Young-diagram inequalities for the SU(4) chain of linked pentagons

For each n ∈ ℤ, the sites aₙ, bₙ, cₙ, dₙ and fₙ have four states (colours), P swaps two sites, and

H = Σₙ [P(aₙ, bₙ) + P(bₙ, dₙ) + P(dₙ, fₙ) + P(aₙ, cₙ) + P(cₙ, fₙ) + 2 P(fₙ, aₙ₊₁)].

Bound the ground-state energy per cell, e, in exact rationals.

Bounds and percentage ranges are rounded outwards (lower ends down, upper ends up), but values after ≈ are rounded to the nearest. The gap and percentages come from the printed bounds.

Averaged over n, let x = ⟨P(aₙ, bₙ) + P(dₙ, fₙ)⟩/2, y = ⟨P(bₙ, dₙ)⟩, z = ⟨P(aₙ, cₙ) + P(cₙ, fₙ)⟩/2 and u = ⟨P(fₙ, aₙ₊₁)⟩, so that e = 2x + y + 2z + 2u. A block here is two groups of sites, with one coupling inside each and one between them. The sum P(A) of all swaps in a group equals Σ(column − row) over the boxes of its Young diagram, which has at most four rows and is written by row lengths. The swaps across are P(A; B) = P(A ∪ B) − P(A) − P(B), and α⊗β → γ gives the diagrams of A, B and A ∪ B. A block's lowest level, averaged over its images under the lattice's symmetries, is a linear inequality on the means, and a linear program combines these.

Single bonds give x ≥ −1, y ≥ −1, z ≥ −1 and u ≥ −1, so e ≥ −2 − 1 − 2 − 2 = −7. Such blocks of three, four, five or six gain nothing in x, y, z and u alone.

Bring in the uncoupled p = ⟨P(dₙ, aₙ₊₁) + P(fₙ, bₙ₊₁)⟩/2, which must cancel in the end:
- P(c₁, d₁, a₂, b₂; f₁) is least for [211]⊗[1] → [2111], at −5 + 2 = −3, so x + z + u + p ≥ −3.
- 2P(d₁, a₂; f₁) − P(d₁, a₂) is least for [11]⊗[1] → [111], at 2(−3 + 1) − (−1) = −3, tied with [2]⊗[1] → [21], so 2x + 2u − p ≥ −3.
Then e = (2/3)(x + z + u + p) + (2/3)(2x + 2u − p) + y + (4/3)z ≥ −2 − 2 − 1 − 4/3 = −19/3 ≈ −6.3333. An optimal point is x = −2/3, y = −1, z = −1, u = −1, p = −1/3.

Bring in the uncoupled q = ⟨P(aₙ, dₙ) + P(bₙ, fₙ)⟩/2 and r = ⟨P(cₙ, aₙ₊₁) + P(fₙ, cₙ₊₁)⟩/2, which must cancel in the end:
- 2P(a₁, d₁; b₁) − P(a₁, d₁) is least for [11]⊗[1] → [111], at 2(−3 + 1) − (−1) = −3, tied with [2]⊗[1] → [21], so 2x + 2y − q ≥ −3.
- P(b₁, c₁, d₁, a₂, c₂; f₁) is least for [221]⊗[1] → [2211], at −5 + 2 = −3, tied with [311]⊗[1] → [3111], so x + z + u + q + r ≥ −3.
- P(c₁, d₁, b₂, c₂; f₁, a₂) is least for [211]⊗[2] → [2211], at −5 + 2 − 1 = −4, tied with [22]⊗[11] → [2211], [22]⊗[2] → [222] and [31]⊗[11] → [3111], so x + z + p + r ≥ −2.
- P(b₁, c₁, d₁; a₁, f₁) is least for [21]⊗[11] → [2111], at −5 − 0 + 1 = −4, so x + z + q ≥ −2.
- 2P(c₁, a₂; f₁) − P(c₁, a₂) is least for [11]⊗[1] → [111], at 2(−3 + 1) − (−1) = −3, tied with [2]⊗[1] → [21], so 2z + 2u − r ≥ −3.
Then e = (1/2)(2x + 2y − q) + (4/9)(x + z + u + q + r) + (1/6)(x + z + p + r) + (1/18)(x + z + q) + (1/6)(2x + 2u − p) + (1/9)z + (11/18)(2z + 2u − r) ≥ −3/2 − 4/3 − 1/3 − 1/9 − 1/2 − 1/9 − 11/6 = −103/18 ≈ −5.7222. An optimal point is x = −7/9, y = −5/6, z = −1, u = −2/3, p = 1/9, q = −2/9, r = −1/3.

All two-group blocks of up to six among seven consecutive sites (ordered a₁, b₁, c₁, d₁, f₁, a₂, …), with 18 unknowns, give e ≥ −329/59 ≈ −5.5763 from 10 inequalities, a separate certificate that is not printed. The uncoupled p, q and r were picked with hindsight, by trying subsets of the means in this program's certificate.

From above, take products of antisymmetrized blocks. A swap is −1 inside one, and between blocks its mean is the chance of equal colours. Periods of 1 and 2 cells were searched.
- Single sites, repeated every cell: give colour 1 to a₁, d₁, colour 2 to b₁, c₁ and colour 3 to f₁. Then x = 0, y = 0, z = 0 and u = 0, so e ≤ 0.
- Pairs, repeated every cell: antisymmetrize b₁d₁ in colours {1, 2} and f₁a₂ in colours {3, 4}; give colour 1 to c₁. Then x = 0, y = −1, z = 0 and u = −1, so e ≤ −3.
- Up to four sites, repeated every two cells: antisymmetrize b₁d₁ in colours {1, 2}, f₁a₂b₂c₂ in a singlet and d₂f₂a₃c₃ in a singlet. Then x = (2×1/4 − 2×1)/4 = −3/8, y = (−1 + 1/4)/2 = −3/8, z = (−2×1 + 2×1/4)/4 = −3/8 and u = −1, so e ≤ −31/8 = −3.875.

Numerically, weighted clusters of 8 sites certify e ≥ −5.155 (0.6 s for the best cluster tried), and a matrix-product state of bond dimension 32 certifies e ≤ −4.771 (4 s). The gap between the rational bounds −329/59 (from all two-group blocks) and −31/8 is 1.70, about 26% of the best upper bound's depth below the infinite-temperature energy of 1.75. By the numerical bounds, the rational lower bound's own error is 24 to 48% of that gap.

The matrix-product state has x = −0.5223, y = −0.8383, z = −0.5298, u = −0.9146, p = −0.2416, q = −0.0239 and r = −0.3584 (uncertified). Its excess over −103/18, which includes its own error, is the sum of each inequality's slack times its multiplier:

inequality | slack | multiplier | product
2x + 2y − q ≥ −3 | 0.3027 | 1/2 | 0.1514
x + z + u + q + r ≥ −3 | 0.6510 | 4/9 | 0.2893
x + z + p + r ≥ −2 | 0.3479 | 1/6 | 0.0580
x + z + q ≥ −2 | 0.9240 | 1/18 | 0.0513
2x + 2u − p ≥ −3 | 0.3678 | 1/6 | 0.0613
z ≥ −1 | 0.4702 | 1/9 | 0.0522
2z + 2u − r ≥ −3 | 0.4696 | 11/18 | 0.2870

These products, from the rounded means, add up to 0.9505.